Bounds on the magnetization curve of the spin-1 Heisenberg antiferromagnet on a bond-depleted simple cubic lattice, J = (1/4, 1, 1/3)

Spins 1 sit on an infinite simple cubic lattice with 1/9 of its bonds removed. Its 3D cell has three sites (A, B1, B2), and B2(−1,0,−1) is B2 shifted by (−1,0,−1) cells. Each cell's eight bonds form three symmetry classes:
class 1, J₁ = 1/4: B1–B2(−1,0,−1), B1–B2(0,−1,−1) (making chains)
class 2, J₂ = 1: A–B1(1,0,0), A–B1(0,1,0), A–B2(−1,0,0), A–B2(0,−1,0) (making one-dimensional strands)
class 3, J₃ = 1/3: A–B1, A–B2 (making three-site paths)
H = Σ J Sᵢ·Sⱼ − h Σ Sᶻᵢ counts each bond once, with ħ = 1. Bound the ground-state energy per site e at every h ≥ 0, and the field h* at which all spins become polarized.

Decimal bounds and ranges are rounded outwards (lower ends down, upper ends up). Gaps and the trial energy's size come from the rounded bounds.

Let c₁, c₂, c₃ be the mean of ⟨S·S⟩ over each class, and m that of ⟨Sᶻ⟩, which by site letter is m = (1/3)m(A) + (2/3)m(B). Then e = (1/6)c₁ + (4/3)c₂ + (2/9)c₃ − hm. A piece with total spin T has Tᶻ ≤ T, so any rising line under its levels, plotted against T, is an operator inequality in Tᶻ. Averaged over the piece's symmetry copies, it holds for these means in any state. S₁, S₂, … are a piece's spins as listed, and a sum of spins shares its letter with its quantum number.

The bond B1–B2(−1,0,−1) has levels −2, −1, 1 at T = 0, 1, 2, so c₁ ≥ max[−2, 2m(B) − 2, 4m(B) − 3].
The bond A–B1(1,0,0) likewise gives c₂ ≥ max[−2, m(A) + m(B) − 2, 2m(A) + 2m(B) − 3].
The bond A–B1 likewise gives c₃ ≥ max[−2, m(A) + m(B) − 2, 2m(A) + 2m(B) − 3].
(a) On the four-arm star {A, B1(1,0,0), B1(0,1,0), B2(−1,0,0), B2(0,−1,0)}, K = S₂+S₃+S₄+S₅ and T = S₁+K give S₁·K = (1/2)T(T+1) − (1/2)K(K+1) − 1. Its lowest level for each T is −2, −3, −4, −5, −1, 4 at T = 0, 1, 2, 3, 4, 5, and Tᶻ averages to m(A) + 4m(B). So
  4c₂ ≥ max[−5, 4m(A) + 16m(B) − 17, 5m(A) + 20m(B) − 21].
(b) On the square {A, A(1,−1,0), B1(1,0,0), B2(0,−1,0)} (opposite corners first), K = S₁+S₂, L = S₃+S₄ and T = K+L give K·L = (1/2)T(T+1) − (1/2)L(L+1) − (1/2)K(K+1). Its lowest level for each T is −6, −5, −3, 0, 4 at T = 0, 1, 2, 3, 4, and Tᶻ averages to 2m(A) + 2m(B). So
  4c₂ ≥ max[−6, 2m(A) + 2m(B) − 6, 4m(A) + 4m(B) − 7, 6m(A) + 6m(B) − 9, 8m(A) + 8m(B) − 12].
(c) On the three-arm star {A, B1, B2, B1(1,0,0)}, K = S₂+S₃+S₄ and T = S₁+K give S₁·K = (1/2)T(T+1) − (1/2)K(K+1) − 1. Its lowest level for each T is −2, −3, −4, −1, 3 at T = 0, 1, 2, 3, 4, and Tᶻ averages to m(A) + 3m(B). So
  c₂ + 2c₃ ≥ max[−4, 3m(A) + 9m(B) − 10, 4m(A) + 12m(B) − 13].
(d) On the six-arm star {A, B1, B2, B1(1,0,0), B1(0,1,0), B2(−1,0,0), B2(0,−1,0)}, K = S₂+…+S₇ and T = S₁+K give S₁·K = (1/2)T(T+1) − (1/2)K(K+1) − 1. Its lowest level for each T is −2, −3, −4, −5, −6, −7, −1, 6 at T = 0, 1, 2, 3, 4, 5, 6, 7, and Tᶻ averages to m(A) + 6m(B). So
  4c₂ + 2c₃ ≥ max[−7, 6m(A) + 36m(B) − 37, 7m(A) + 42m(B) − 43].

Minimizing e under these, with c₁ ≤ 1, c₂ ≤ 1, c₃ ≤ 1, |m(A)| ≤ 1 and |m(B)| ≤ 1, gives a broken line:
h | optimal c₁, c₂, c₃ | optimal m(A), m(B) | e ≥
0 to 1 | −2, −5/4, −1 | 1/2, 0 | −20/9 − (1/6)h
1 to 2 | −1, −5/4, −1 | 0, 1/2 | −37/18 − (1/3)h
2 to 8/3 | 1/3, −5/4, −1 | −1/3, 5/6 | −11/6 − (4/9)h
8/3 to 14/3 | 1/3, −29/24, −13/12 | −7/24, 5/6 | −97/54 − (11/24)h
14/3 to 43/7 | 1/3, −3/4, −5/8 | 1/6, 5/6 | −13/12 − (11/18)h
43/7 to 137/21 | 1/2, −3/8, −5/16 | 3/8, 7/8 | −35/72 − (17/24)h
137/21 to 643/96 | 5/9, −1/4, −11/72 | 4/9, 8/9 | −89/324 − (20/27)h
643/96 to 8 | 3/5, 0, 1/10 | 3/5, 9/10 | 11/90 − (4/5)h
above 8 | 1, 1, 1 | 1, 1 | 31/18 − h
As e is concave in h, and its slope is at least −1, only the corners need proof, each by a positive combination of the inequalities. For example:
  h = 0: e = (1/6)c₁ + (8/9)c₂ + (2/9)(2c₂ + c₃) ≥ −1/3 − 10/9 − 7/9 = −20/9
  h = 14/3: e = (1/6)(c₁ − 4m(B)) + (2/27)(c₂ − m(A) − 4m(B)) + (31/27)(c₂ − m(A) − m(B)) + (1/9)(c₂ + 2c₃ − 3m(A) − 9m(B)) ≥ −1/2 − 17/54 − 217/108 − 10/9 = −425/108
  h = 8: e = (1/6)(c₁ − 4m(B)) + (25/27)(c₂ − 2m(A) − 2m(B)) + (2/27)(4c₂ − 5m(A) − 20m(B)) + (1/9)(c₂ + 2c₃ − 4m(A) − 12m(B)) ≥ −1/2 − 25/9 − 14/9 − 13/9 = −113/18

Trial states give upper bounds. In the cone state the spins have azimuth 0° at A, 180° at B1, 180° at B2, advancing by 0°, 0° and 180° per cell along the axes, and one polar angle θ. So e ≤ −(31/18) sin²θ + (31/18) cos²θ − h cos θ, which is least at cos θ = (9/62)h, up to 1.
State 1 has A down and the rest up: c₁ = 1, c₂ = −1, c₃ = −1 and m = 1/3, so e ≤ −25/18 − (1/3)h.
State 2 has all spins up: c₁ = 1, c₂ = 1, c₃ = 1 and m = 1, so e ≤ 31/18 − h.

The pieces are added one at a time below. Gaps are relative to 1.722, the size of the trial energy at h = 0. The last column is what the inequalities allow once e is at most the trial energy, before that is rounded.
h | e ≥ from bonds | with (a) | with (b) | with (c) | with (d) | e ≤ | gap | m over its saturated value
0 | −3.445 | −2.445 | −2.445 | −2.306 | −2.223 | −1.722 (cone) | 29% | ≤ 0.48
2 | −3.612 | −2.945 | −2.834 | −2.806 | −2.723 | −2.055 (state 1) | 39% | ≤ 0.68
4 | −4.278 | −3.945 | −3.723 | −3.639 | −3.630 | −2.883 (cone) | 43% | 0.16 to 0.85
6 | −5.389 | −5.056 | −4.834 | −4.750 | −4.750 | −4.335 (cone) | 24% | 0.40 to 0.98

Above h = 8 the lower bound equals the polarized state's energy, so h* ≤ 8. The cone is lower than that state up to h = 62/9. Small tilts εu, with u = 5, −3, −3 on A, B1, B2 and reversed with each step along the third axis, do better. As Σ(uᵢ − uⱼ)² is 72, 256 and 128 by class, they change a cell's energy by ε²/2 times hΣSᵢuᵢ² − ΣJSᵢSⱼ(uᵢ − uⱼ)² = 43h − 950/3, which is negative for h < 950/129. So 7.364 ≤ h* ≤ 8.000.